Adsorbed layer on the rectangular lattice, with V₁, V₂, V₃ and W

The infinite rectangular lattice consists of the integer points (x, y), with metric R² = x² + 2y². Each site has an occupation n = 0 or 1, and H = Σ V nᵢnⱼ + Σ W nᵢnⱼnₖ, counting each pair once, with couplings labelled by symmetry class. The particles model adatoms on the hollow sites of an fcc(110) face, ignoring any lower symmetry of the substrate. W acts on every image of the triangle (0,0), (1,0), (2,1) (4 per site).

class | R² | example | pairs per site
1 | 1 | (0,0) to (1,0) | 1
2 | 2 | (0,0) to (0,1) | 1
3 | 3 | (0,0) to (1,1) | 2

Bound the least energy per site E₀ at each coverage θ from 0 to 1, for (V₁, V₂, V₃, W) = (6, −1, 2, 1), (−4, −1, 1, 1), (12, 7, 5, −1), (3, 1, 1, −1), (12, 8, 2, −1), (3, 2, 1, 1), (5, 3, 1, 1), (4, 1, 1, 1), (8, 1, −1, 1) and (4, 2, −1, −1).

With spatial averages θ = ⟨n⟩, P = ⟨nᵢnⱼ⟩ and T = ⟨nᵢnⱼnₖ⟩, the energy per site is E = V₁P₁ + V₂P₂ + 2V₃P₃ + 4WT. An inequality that holds in every state of a small cluster can be averaged over all the cluster's symmetry images. That makes it a linear constraint on these moments in any configuration, periodic or not. Below, a, b, c, … are the values on a cluster's sites, in order, and brackets give the classes of their pairs. Coexisting domains of two structures attain the chord between their points (θ, E). Kanamori's method proves a chord to be E₀ by writing E minus the chord as a sum of nonnegative terms.

For (6, −1, 2, 1), E = 6P₁ − P₂ + 4P₃ + 4T. A search of periodic cells suggests these structures, with moments (θ, P₁, P₂, P₃, T):
I: the empty lattice; (0, 0, 0, 0, 0); E = 0
II: particles only where x ≡ 0 mod 2 (2-site cell); (1/2, 0, 1/2, 0, 0); E = −1/2
III: vacancies only where x ≡ 0 mod 3 (3-site cell); (2/3, 1/3, 2/3, 1/3, 0); E = 8/3
IV: the full lattice; (1, 1, 1, 1, 1); E = 13

On the pair a (0,0), b (0,1) [in class 2], L₁ = ⟨b(1−a)⟩ = θ − P₂ ≥ 0.
Chord I–II is exact, as E + θ = L₁ + 6P₁ + 4P₃ + 4T ≥ 0.
On (0,0), (1,1) [in class 3], L₂ = ⟨(1−a)(1−b)⟩ = 1 − 2θ + P₃ ≥ 0.
On (0,0), (1,0) [in class 1], L₃ = ⟨(1−a)(1−b)⟩ = 1 − 2θ + P₁ ≥ 0.
Chord II–III is exact, as E − (19θ − 10) = L₁ + 4L₂ + 6L₃ + 4T ≥ 0.
On the triangle a (0,0), b (1,0), c (2,1) [ab in class 1; bc in 3; abc in T], L₄ = ⟨b(1−a)(1−c)⟩ = θ − P₁ − P₃ + T ≥ 0.
Chord III–IV is exact, as E − (31θ − 18) = L₁ + 8L₂ + 10L₃ + 4L₄ ≥ 0.

So at chemical potential μ the ground state has θ = 1/2 for −1 < μ < 19 and θ = 2/3 for 19 < μ < 31. A linear program at fixed θ also bounds E₀, starting from the range that the one-site moment leaves each term alone (Fréchet's inequalities). At the θ of II and III these already give E₀ ≥ −1/2 and 8/3, which they attain. The L add nothing there.

For (−4, −1, 1, 1), E = −4P₁ − P₂ + 2P₃ + 4T. The candidates are:
I: θ = 0, E = 0
V: particles only where y ≡ 0 mod 2 (2-site cell); (1/2, 1/2, 0, 0, 0); E = −2
III: θ = 2/3, E = −4/3
IV: θ = 1, E = 1

On (0,0), (1,0), (0,1) [ab in 1; ac in 2; bc in 3], the integer N = b+c−a has ⟨N⟩ = θ and ⟨N²⟩ = 3θ − 2P₁ − 2P₂ + 2P₃, so N(N−1) ≥ 0 gives L₅ = θ − P₁ − P₂ + P₃ ≥ 0.
Chord I–V is exact, as E + 4θ = 3L₄ + L₅ + 4P₃ + T ≥ 0.
Chord V–III is exact, as E − (4θ − 4) = 4L₂ + 3L₄ + L₅ + T ≥ 0.
Chord III–IV is exact, as E − (7θ − 6) = L₁ + 6L₂ + 4L₄ ≥ 0.
So θ = 1/2 for −4 < μ < 4 and θ = 2/3 for 4 < μ < 7. At θ = 1/2 the linear program's bound, with Fréchet's inequalities always kept, drops from −2 to −5/2 without L₅. No other single L matters there.

For (12, 7, 5, −1), E = 12P₁ + 7P₂ + 10P₃ − 4T. The candidates are:
I: θ = 0, E = 0
VI: particles only where 2x + y ≡ 0 mod 4 (4-site cell); (1/4, 0, 0, 0, 0); E = 0
II: θ = 1/2, E = 7/2
VII: vacancies only where x + 2y ≡ 0 mod 4 (4-site cell); (3/4, 1/2, 1/2, 1/2, 1/2); E = 25/2
IV: θ = 1, E = 25

On (0,0), (1,0), (2,1) [ab in class 1; abc in T], L₆ = ⟨ab(1−c)⟩ = P₁ − T ≥ 0.
Chord I–VI is exact, as E = 4L₆ + 8P₁ + 7P₂ + 10P₃ ≥ 0.
On the rectangle a (0,0), b (1,0), c (0,1), d (1,1) [ab, cd in 1; ac, bd in 2; ad, bc in 3], N = a+b+c+d has ⟨N⟩ = 4θ and ⟨N²⟩ = 4θ + 4P₁ + 4P₂ + 4P₃, so (N−1)(N−2) ≥ 0 gives L₇ = 1 − 4θ + 2P₁ + 2P₂ + 2P₃ ≥ 0.
Chord VI–II is exact, as E − (14θ − 7/2) = 4L₆ + (7/2)L₇ + P₁ + 3P₃ ≥ 0.
On the sites of L₇, N = a+b+c+d has ⟨N⟩ = 4θ and ⟨N²⟩ = 4θ + 4P₁ + 4P₂ + 4P₃, so (N−2)(N−3) ≥ 0 gives L₈ = 3 − 8θ + 2P₁ + 2P₂ + 2P₃ ≥ 0.
Chord II–VII is exact, as E − (36θ − 29/2) = 3L₂ + L₃ + 4L₆ + (7/2)L₈ ≥ 0.
On the sites of L₁, L₉ = ⟨(1−a)(1−b)⟩ = 1 − 2θ + P₂ ≥ 0.
Chord VII–IV is exact, as E − (50θ − 25) = 10L₂ + 8L₃ + 4L₆ + 7L₉ ≥ 0.
So θ = 1/4 for 0 < μ < 14, θ = 1/2 for 14 < μ < 36 and θ = 3/4 for 36 < μ < 50. At θ = 1/2 the linear program's bound drops from 7/2 to 3/2 without L₆. No other single L matters there.

For (3, 1, 1, −1), E = 3P₁ + P₂ + 2P₃ − 4T. The candidates are:
I: θ = 0, E = 0
VI: θ = 1/4, E = 0
VIII: particles only where x + 2y ≡ 0, 1 mod 4 (4-site cell); (1/2, 1/4, 0, 1/4, 1/4); E = 1/4
VII: θ = 3/4, E = 1
IV: θ = 1, E = 2

On (0,0), (1,0), (2,1) [bc in class 3; abc in T], L₁₀ = ⟨bc(1−a)⟩ = P₃ − T ≥ 0.
Chord I–VI is exact, as E = 3L₆ + L₁₀ + P₂ + P₃ ≥ 0.
Chord VI–VIII is exact, as E − (θ − 1/4) = (5/2)L₆ + (1/4)L₇ + (3/2)L₁₀ + (1/2)P₂ ≥ 0.
Chord VIII–VII is exact, as E − (3θ − 5/4) = (5/2)L₆ + (1/4)L₈ + (1/2)L₉ + (3/2)L₁₀ ≥ 0.
Chord VII–IV is exact, as E − (4θ − 2) = L₂ + 3L₆ + L₉ + L₁₀ ≥ 0.
So θ = 1/4 for 0 < μ < 1, θ = 1/2 for 1 < μ < 3 and θ = 3/4 for 3 < μ < 4. At θ = 1/2 the linear program's bound drops from 1/4 to −1 without L₆ and −1/2 without L₁₀. No other single L matters there.

For (12, 8, 2, −1), E = 12P₁ + 8P₂ + 4P₃ − 4T. The candidates are:
I: θ = 0, E = 0
VI: θ = 1/4, E = 0
IX: particles only where x + y ≡ 0 mod 2 (2-site cell); (1/2, 0, 0, 1/2, 0); E = 2
VII: θ = 3/4, E = 10
IV: θ = 1, E = 20

Chord I–VI is exact, as E = 4L₆ + 8P₁ + 8P₂ + 4P₃ ≥ 0.
Chord VI–IX is exact, as E − (8θ − 2) = 4L₆ + 2L₇ + 4P₁ + 4P₂ ≥ 0.
Chord IX–VII is exact, as E − (32θ − 14) = 4L₃ + 4L₆ + 2L₈ + 4L₉ ≥ 0.
Chord VII–IV is exact, as E − (40θ − 20) = 12L₃ + 8L₉ + 4L₁₀ ≥ 0.
So θ = 1/4 for 0 < μ < 8, θ = 1/2 for 8 < μ < 32 and θ = 3/4 for 32 < μ < 40. At θ = 1/2 the linear program's bound drops from 2 to 0 without L₆. No other single L matters there.

For (3, 2, 1, 1), E = 3P₁ + 2P₂ + 2P₃ + 4T. The candidates are:
I: θ = 0, E = 0
VI: θ = 1/4, E = 0
IX: θ = 1/2, E = 1
III: θ = 2/3, E = 3
X: vacancies only where 2x + y ≡ 0 mod 4 (4-site cell); (3/4, 1/2, 1/2, 1/2, 1/4); E = 9/2
IV: θ = 1, E = 11

Chord I–VI is exact, as E = 3P₁ + 2P₂ + 2P₃ + 4T ≥ 0.
Chord VI–IX is exact, as E − (4θ − 1) = L₇ + P₁ + 4T ≥ 0.
On the parallelogram a (−1,0), b (0,0), c (0,1), d (1,1), add these lines, whose means follow the arrows:
  −2(a + d) − 3(b + c) → −10θ
  ab + cd → 2P₁
  2bc → 2P₂
  ac + bd → 2P₃
  abd + acd → 2T
Over 2⁴ states the least sum is −4, so L₁₁ = 2 − 5θ + P₁ + P₂ + P₃ + T ≥ 0.
Chord IX–III is exact, as E − (12θ − 5) = L₃ + 2L₁₁ + 2T ≥ 0.
Chord III–X is exact, as E − (18θ − 9) = 2L₂ + 3L₃ + 2L₄ + 2L₁₁ ≥ 0.
Chord X–IV is exact, as E − (26θ − 15) = 6L₂ + 7L₃ + 4L₄ + 2L₉ ≥ 0.
So θ = 1/4 for 0 < μ < 4, θ = 1/2 for 4 < μ < 12, θ = 2/3 for 12 < μ < 18 and θ = 3/4 for 18 < μ < 26. At θ = 2/3 the linear program's bound drops from 3 to 8/3 without L₁₁. No other single L matters there.

For (5, 3, 1, 1), E = 5P₁ + 3P₂ + 2P₃ + 4T. The candidates are:
I: θ = 0, E = 0
VI: θ = 1/4, E = 0
IX: θ = 1/2, E = 1
X: θ = 3/4, E = 6
IV: θ = 1, E = 14

Chord I–VI is exact, as E = 5P₁ + 3P₂ + 2P₃ + 4T ≥ 0.
Chord VI–IX is exact, as E − (4θ − 1) = L₇ + 3P₁ + P₂ + 4T ≥ 0.
Chord IX–X is exact, as E − (20θ − 9) = 3L₃ + L₄ + 3L₁₁ ≥ 0.
Chord X–IV is exact, as E − (32θ − 18) = 6L₂ + 9L₃ + 4L₄ + 3L₉ ≥ 0.
So θ = 1/4 for 0 < μ < 4, θ = 1/2 for 4 < μ < 20 and θ = 3/4 for 20 < μ < 32.

For (4, 1, 1, 1), E = 4P₁ + P₂ + 2P₃ + 4T. The candidates are:
I: θ = 0, E = 0
VI: θ = 1/4, E = 0
II: θ = 1/2, E = 1/2
III: θ = 2/3, E = 8/3
X: θ = 3/4, E = 9/2
IV: θ = 1, E = 11

Chord I–VI is exact, as E = 4P₁ + P₂ + 2P₃ + 4T ≥ 0.
Chord VI–II is exact, as E − (2θ − 1/2) = (1/2)L₇ + 3P₁ + P₃ + 4T ≥ 0.
Chord II–III is exact, as E − (13θ − 6) = L₂ + 3L₃ + L₁₁ + 3T ≥ 0.
Chord III–X is exact, as E − (22θ − 12) = 4L₂ + 6L₃ + 3L₄ + L₁₁ ≥ 0.
Chord X–IV is exact, as E − (26θ − 15) = 6L₂ + 8L₃ + 4L₄ + L₉ ≥ 0.
So θ = 1/4 for 0 < μ < 2, θ = 1/2 for 2 < μ < 13, θ = 2/3 for 13 < μ < 22 and θ = 3/4 for 22 < μ < 26.

For (8, 1, −1, 1), E = 8P₁ + P₂ − 2P₃ + 4T. The candidates are:
I: θ = 0, E = 0
IX: θ = 1/2, E = −1
X: θ = 3/4, E = 9/2
IV: θ = 1, E = 11

Chord I–IX is exact, as E + 2θ = 2L₄ + 10P₁ + P₂ + 2T ≥ 0.
Chord IX–X is exact, as E − (22θ − 12) = 10L₃ + 3L₄ + L₁₁ ≥ 0.
Chord X–IV is exact, as E − (26θ − 15) = 2L₂ + 12L₃ + 4L₄ + L₉ ≥ 0.
So θ = 1/2 for −2 < μ < 22 and θ = 3/4 for 22 < μ < 26.

For (4, 2, −1, −1), E = 4P₁ + 2P₂ − 2P₃ − 4T. The candidates are:
I: θ = 0, E = 0
IX: θ = 1/2, E = −1
IV: θ = 1, E = 0

Chord I–IX is exact, as E + 2θ = 2L₄ + 6L₆ + 2P₂ ≥ 0.
Chord IX–IV is exact, as E − (2θ − 2) = 2L₄ + 6L₆ + 2L₉ ≥ 0.
So θ = 1/2 for −2 < μ < 2. At θ = 1/2 the linear program's bound drops from −1 to −3 without L₆. No other single L matters there.

The searches whose results were kept took 0.7 s.